Metropolis dynamics of the Lifson–Roig helix–coil model

Each residue of an infinite chain is coil (c) or helical (h). A configuration's weight has a factor 3 for each h between two h's and 1/10 for each h that is next to a c. Each site flips at the rate min(1, new weight/old weight). Bound the generator's gap Δ in equilibrium.

All bounds are rounded outwards (lower ones down, upper ones up), and net rates are rounded down. The percentage width comes from the printed bounds, as does the percentage after “at least”, which is rounded down.

Minus the generator is H = Σhᵢ, where hᵢ flips site i (the dot), and is a projector times the sum g of its two rates:
context | c → h | h → c | g
cc·cc cc·ch cc·hc ch·cc ch·ch hc·cc hc·ch hc·hc | 1/10 | 1 | 11/10
cc·hh ch·hc hc·hh hh·cc hh·ch | 1 | 1/3 | 4/3
ch·hh hh·hc | 1 | 1/90 | 91/90
hh·hh | 1 | 1/2700 | 2701/2700

Path coupling gives Δ ≥ κ if a one-site difference between two copies always heals faster, by κ, than it spreads. It spreads to a neighbour at the difference of that neighbour's two flip rates. The worst contexts, one for each net rate:
context | healing rate | spreading rates at offsets −2,−1,1,2 | net
cchh·hhhc | 2701/2700 | 2/3, 89/90, 899/2700, 29/90 | −1.32
cchh·hchc | 91/90 | 2/3, 89/90, 2/3, 0 | −59/45
ccch·hccc | 4/3 | 9/10, 2/3, 2/3, 9/10 | −9/5
ccch·hhcc | 91/90 | 9/10, 2/3, 89/90, 2/3 | −199/90
cchh·hhcc | 2701/2700 | 2/3, 89/90, 89/90, 2/3 | −2.32
So it fails.

On 2 free sites (in parentheses) between fixed ones, the slowest blocks of H are
cc(cc,ch,hc,hh)hc (and 3 more with this spectrum): [[6,−3,−3,0], [−30,60,0,−30], [−30,0,60,−30], [0,−10,−10,20]]/30, characteristic polynomial x(x − 2)(15x² − 43x + 15), eigenvalues 0, (43 − √949)/30, 2, (43 + √949)/30
ch(cc,ch,hc,hh)hc: [[18,−9,−9,0], [−90,180,0,−90], [−90,0,180,−90], [0,−1,−1,2]]/90, characteristic polynomial x(x − 2)(225x² − 500x + 51), eigenvalues 0, (50 − √2041)/45, 2, (50 + √2041)/45
ch(cc,ch,hc,hh)hh (and 1 more with this spectrum): [[2970,−2700,−270,0], [−900,3600,0,−2700], [−2700,0,5400,−2700], [0,−30,−1,31]]/2700, eigenvalues 0, 0.592, 1.70, 2.16
hh(cc,ch,hc,hh)hh: [[5400,−2700,−2700,0], [−900,3600,0,−2700], [−900,0,3600,−2700], [0,−1,−1,2]]/2700, characteristic polynomial x(3x − 4)(4050x² − 13503x + 8107), eigenvalues 0, 0.785, 4/3, 2.55

On 3 free sites, the slowest blocks of H are
cc(ccc,cch,chc,chh,hcc,hch,hhc,hhh)hc (and 3 more with this spectrum): [[27,−9,−9,0,−9,0,0,0], [−90,189,0,−90,0,−9,0,0], [−90,0,189,−90,0,0,−9,0], [0,−30,−30,150,0,0,0,−90], [−90,0,0,0,108,−9,−9,0], [0,−90,0,0,−90,270,0,−90], [0,0,−90,0,−90,0,270,−90], [0,0,0,−30,0,−1,−1,32]]/90, eigenvalues 0, 0.163, 1.18, 1.33, 2, …
ch(ccc,cch,chc,chh,hcc,hch,hhc,hhh)hc: [[810,−270,−270,0,−270,0,0,0], [−2700,5670,0,−2700,0,−270,0,0], [−2700,0,8100,−2700,0,0,−2700,0], [0,−900,−900,4500,0,0,0,−2700], [−2700,0,0,0,5670,−270,−2700,0], [0,−2700,0,0,−2700,8100,0,−2700], [0,0,−900,0,−900,0,4500,−2700], [0,0,0,−30,0,−1,−30,61]]/2700, eigenvalues 0, 0.123, 1.12, 19/15, 2.17, …

The transfer matrix on cc, ch, hc, hh is [[10,10,0,0], [0,0,1,1], [10,10,0,0], [0,0,1,30]]/10. From x(100x³ − 400x² + 290x + 29) = 0 its top eigenvalue is 3.002, with left vector (1, 1, 2.002, 59.08) and right (1, 2.002, 1, 59.08). Unrounded, these give P(ccc) = 0.0000953, P(cch) = 0.000191, P(chc) = 9.53×10⁻⁶, P(chh) = 0.000563, P(hcc) = 0.000191, P(hch) = 0.000382, P(hhc) = 0.000563, P(hhh) = 0.998, which add up to 1 before rounding.

Upper bounds. A test function Σₓe^(ikx)uₓ gives Δ ≤ f/S, its Dirichlet form over its variance, per site. Below, [w] is 1 where the string w occurs and 0 elsewhere. For u = [c] at k = 0, f sums probability × rate × |change|² over one direction of each move that contributes: c(h→c)c 9.529×10⁻⁶ × 1 × 1; c(h→c)hc 3.175×10⁻⁷ × 1 × 1; c(h→c)hh 0.0005627 × 1/3 × 1; ch(h→c)c 3.175×10⁻⁷ × 1 × 1; ch(h→c)hc 3.173×10⁻⁷ × 1/3 × 1; ch(h→c)hh 0.0005624 × 1/90 × 1; hh(h→c)c 0.0005627 × 1/3 × 1; hh(h→c)hc 0.0005624 × 1/90 × 1; hh(h→c)hh 0.9969 × 1/2700 × 1. S is the Fourier sum of the covariances at all distances, and both come from unrounded values. The best few distinct bounds from each length of string, with k the best multiple of π/2 or π/3 for each u:
u | mean | covariance at distance 0, 1, … | k | S | f | Δ ≤
[c] | 0.000859 | 0.000858, 0.000285, 0.000104 | 0 | 0.001755 | 0.0007671 | 0.438
[ch] | 0.000573 | 0.000572, −3.28×10⁻⁷, 6.03×10⁻⁶ | 0 | 0.0005899 | 0.0003913 | 0.664
[hh] | 0.999 | 0.00143, 0.000866, 0.000303 | 0 | 0.00411 | 0.00190 | 0.463
[chh] | 0.000563 | 0.000563, −3.17×10⁻⁷, −3.17×10⁻⁷ | 0 | 0.000561 | 0.000370 | 0.660
[hhh] | 0.998 | 0.00199, 0.00143, 0.000865 | 0 | 0.007527 | 0.003748 | 0.498
[hhhh] | 0.997 | 0.00255, 0.00199, 0.00143, 0.000864 | 0 | 0.01206 | 0.006329 | 0.525
Optimizing u on 3, 4, 5, 7, 9 sites (4, 8, 16, 64, 256 parameters, 0.5 s) gives Δ ≤ 0.425, 0.413, 0.406, 0.397, 0.393 at k = 0.

Lower bounds. Let εₘ be the least nonzero level of m consecutive terms with the worst fixed boundary. Terms more than 2 apart commute, so their products are ≥ 0, and ‖h‖ ≤ 4/3. Squaring the block and adding its translates, as Knabe did, then gives Δ ≥ (mεₘ − 2² × 4/3)/(m − 2), which no length below makes positive. More flexibly, a semidefinite program makes Σᵢⱼhᵢhⱼ/(m − |i − j|) − γΣhᵢ/m + Y⊗1 − 1⊗Y ≥ 0 on the block, where Y acts on the excited states of m − 1 terms, within each class of strings that they connect. Over all translates Y cancels and only distant products are missing, so H² ≥ γH and Δ ≥ γ.
m | largest matrix | εₘ ≥ | that boundary | unknowns in Y | γ | seconds
3 | 8 | 0.1234 | ch…hc | 96 | fails (≈ −0.15) | 0.03
4 | 16 | 0.1026 | cc…hc | 448 | fails (≈ −0.098) | 0.09
5 | 32 | 0.0863 | cc…hc | 1920 | fails (≈ −0.00067) | 3
6 | 64 | 0.0595 | cc…cc | 7936 | 0.0481 | 78
7 | 128 | 0.0475 | cc…cc | – | not run | 0.2
8 | 256 | 0.0461 | cc…cc | – | not run | 0.5

What mattered at m = 6. Each version of that inequality is limited by a worst block state (uncertified), whose products at distance 0, 1, … add up to about the best γ, in units of its energy. With Y = 0 it has 6, 17, 27, 27, 17, 6% of its energy on successive terms (averaged over degenerate states), whereas Y forces equal shares.
version | % of its energy in the leading contexts | products by distance | γ
Y = 0 | cc·hh: 22, hh·cc: 22, ch·hc: 14, cc·hc: 8, the rest: 34 | 1.247, −0.922, −0.655, 0.029, 0.032, 0.002 | none
no products beyond distance 2 | cc·hh: 21, hh·cc: 21, ch·hc: 16, cc·hc: 8, the rest: 34 | 1.240, −0.851, −0.538 | none
full | cc·hh: 23, hh·cc: 23, ch·hc: 13, cc·hc: 8, the rest: 33 | 1.2422, −0.8764, −0.4665, 0.0548, 0.0680, 0.0260 | 0.0481

So 0.0481 ≤ Δ ≤ 0.393, a width of 88% of the upper bound. The level ε₈ ≤ 0.0462, with 3, 9, 16, 22, 22, 16, 9, 3% of its energy on successive terms (averaged over its degenerate states), lies at least 3.9% below Δ: the ends put it inside the bulk gap.